A donor in an oblate valley

The masses along x, y and z are 1, 1 and 0.5. In effective atomic units H = ½p_x² + ½p_y² + p_z² − 1/r. Enclose E, the second level with L_z = m = 0 and even parity under z → −z, in the 3D continuum.

Bounds are rounded outwards (lower ones down, upper ones up). Gaps and percentages come from the printed numbers.

Lowering every inverse mass to 1 leaves a Coulomb level with n = 2, so E ≥ −1/(2·1·2²) ≥ −0.12500.

To prove E ≥ ε, show that H − ε has at most one negative eigenvalue. For a share t of the kinetic energy, write H − ε = [t(p² + λ²)/2 − 1/r] + W. The bracket is diagonal in the Sturmians, which are Coulomb functions with the common exponent λ and ⟨1/r⟩ = 1. Its entries are tλn − 1, with n = radial nodes + ℓ + 1, so only the first few are negative. W is a sum of squares ‖Xψ‖². Projecting each Xψ on a few Sturmians can only lower it, and leaves a finite matrix (Bazley–Fox).

Take t = 1, λ = 0.46 and ε = −0.10581, so that W = 0.5p_z² + 0.00001. Drop the last term, which is positive. Let c₁ to c₁₂ be ψ's coefficients on (nℓ) = 1s, 2s, 3s, 3d, 4s, 4d, 5s, 5d, 5g, 6s, 6d, 6g. The bracket is nonnegative on all others, and on these it gives
  −0.54c₁² − 0.08c₂² + 0.38c₃² + 0.38c₄² + 0.84c₅² + 0.84c₆² + 1.3c₇² + 1.3c₈² + 1.3c₉² + 1.76c₁₀² + 1.76c₁₁² + 1.76c₁₂².
Projected on n ≤ 5, the term in p_z² adds
  0.07448(c₁ + (31√2/68)c₂ − (3√3/34)c₃ − (21√6/34)c₄ − (4/17)c₅ − (14/17)c₆ − (5√5/34)c₇ − (5√14/34)c₈ − (5√6/68)c₁₀ − (√21/17)c₁₁)²
  + 0.1049(c₂ + (25√6/93)c₃ + (10√3/93)c₄ − (8√2/31)c₅ − (28√2/31)c₆ − (5√10/31)c₇ − (10√7/31)c₈ − (5√3/31)c₁₀ − (2√42/31)c₁₁)²
  + 0.1237(c₃ + (√2/5)c₄ + (3√3/10)c₅ + (3√3/25)c₆ − (√15/5)c₇ − (√42/5)c₈ − (3√2/10)c₁₀ − (6√7/25)c₁₁)²
  + 0.1725(c₄ + (2√6/15)c₆ − (√21/21)c₈ − (8√105/63)c₉ − (√14/35)c₁₁ − (4√42/63)c₁₂)²
  + 0.1150(c₅ + (2/5)c₆ − (√6/3)c₁₀ − (4√21/15)c₁₁)²
  + 0.1656(c₆ − (√21/14)c₁₁ − (10√7/21)c₁₂)².
The sum has the diagonal −0.466, 0.0559, 0.551, 0.737, 1.01, 1.27, 1.41, 1.61, 1.59, 1.87, 2.03, 2.05. Eliminating c₁₂ down to c₁ gives the pivots 2.05, 2.02, 1.86, 1.59, 1.60, 1.39, 1.23, 0.977, 0.691, 0.503, 0.015, −0.549. With only one negative pivot, E ≥ −0.10581.

Now every square is projected on n ≤ N + 1 and ℓ ≤ max ℓ + 1. The upper bound is Rayleigh–Ritz's on n ≤ N, with its own λ, and both are checked in interval arithmetic.
N | max ℓ | functions | λ | t | lower | upper | gap/binding | seconds, given λ
2 | 1 | 2 | 0.45 | 0.99997 | −0.1093 | −0.0931 | 0.16 | 0.04
3 | 2 | 4 | 0.45 | 0.99997 | −0.1052 | −0.0951 | 0.10 | 0.05
5 | 4 | 9 | 0.45 | 0.99997 | −0.1015 | −0.09902 | 0.025 | 0.05
7 | 6 | 16 | 0.45 | 0.992 | −0.10045 | −0.09947 | 0.0098 | 0.04
10 | 9 | 30 | 0.45 | 0.98 | −0.09996 | −0.099580 | 0.0038 | 0.05
14 | 10 | 54 | 0.45 | 0.98 | −0.09975 | −0.099592 | 0.0016 | 0.06
20 | 12 | 98 | 0.45 | 0.98 | −0.099650 | −0.0995945 | 5.6e-4 | 0.09
28 | 15 | 168 | 0.45 | 0.98 | −0.099617 | −0.0995949 | 2.2e-4 | 0.1
40 | 19 | 310 | 0.45 | 0.98 | −0.0996027 | −0.0995950 | 7.7e-5 | 0.3
56 | 24 | 572 | 0.45 | 0.98 | −0.0995980 | −0.0995950 | 3.0e-5 | 0.7
The binding energy obeys 0.0995950 ≤ −E ≤ 0.0995980, and relative gaps use its lower end. The earlier lower bounds fall short of the best upper one by 26% (heaviest mass) and 6.2% (the worked projection).

At N = 40 and ε = −0.0996027, W = 0.01(p_x² + p_y²) + 0.51p_z² + 0.0003777. Without the term in p_x² + p_y², the bound is −0.1010; without p_z², the bound is −0.126.

Keeping only the lowest angular momenta, at N = 40 and the same λ, with t searched afresh:
max ℓ | its weight in ψ at N = 56 (uncertified) | lower | upper
0 | 0.9809 | −0.1012 | −0.0937
2 | 0.0184 | −0.099665 | −0.09931
4 | 5.9e-4 | −0.0996047 | −0.099584
6 | 1.8e-5 | −0.0996028 | −0.0995947
8 | 4.9e-7 | −0.0996027 | −0.0995950

The best Ritz function's moments (uncertified) are ⟨1/r⟩ ≈ 0.199, ⟨x² + y²⟩ ≈ 41.5, ⟨z²⟩ ≈ 24.6, ⟨p_x² + p_y²⟩ ≈ 0.134 and ⟨p_z²⟩ ≈ 0.0325.

Other levels, bounded the same way:
sector | level | lower | upper | level − E ≥ | ≤
m = 0, odd in z | 1 | −0.080815 | −0.080808 | 0.018780 | 0.018790
m = 1, even in z | 1 | −0.107280 | −0.107279 | −0.007685 | −0.007681
m = 1, odd in z | 1 | −0.040325 | −0.040323 | 0.059270 | 0.059275
m = 0, even in z | 1 | −0.390903 | −0.390879 | −0.291308 | −0.291281

Varying the mass along z:
mass along z | binding at least | at most
0.15 | 0.066241 | 0.066245
0.35 | 0.088592 | 0.088600
0.5 | 0.099595 | 0.099598
0.7 | 0.111141 | 0.111144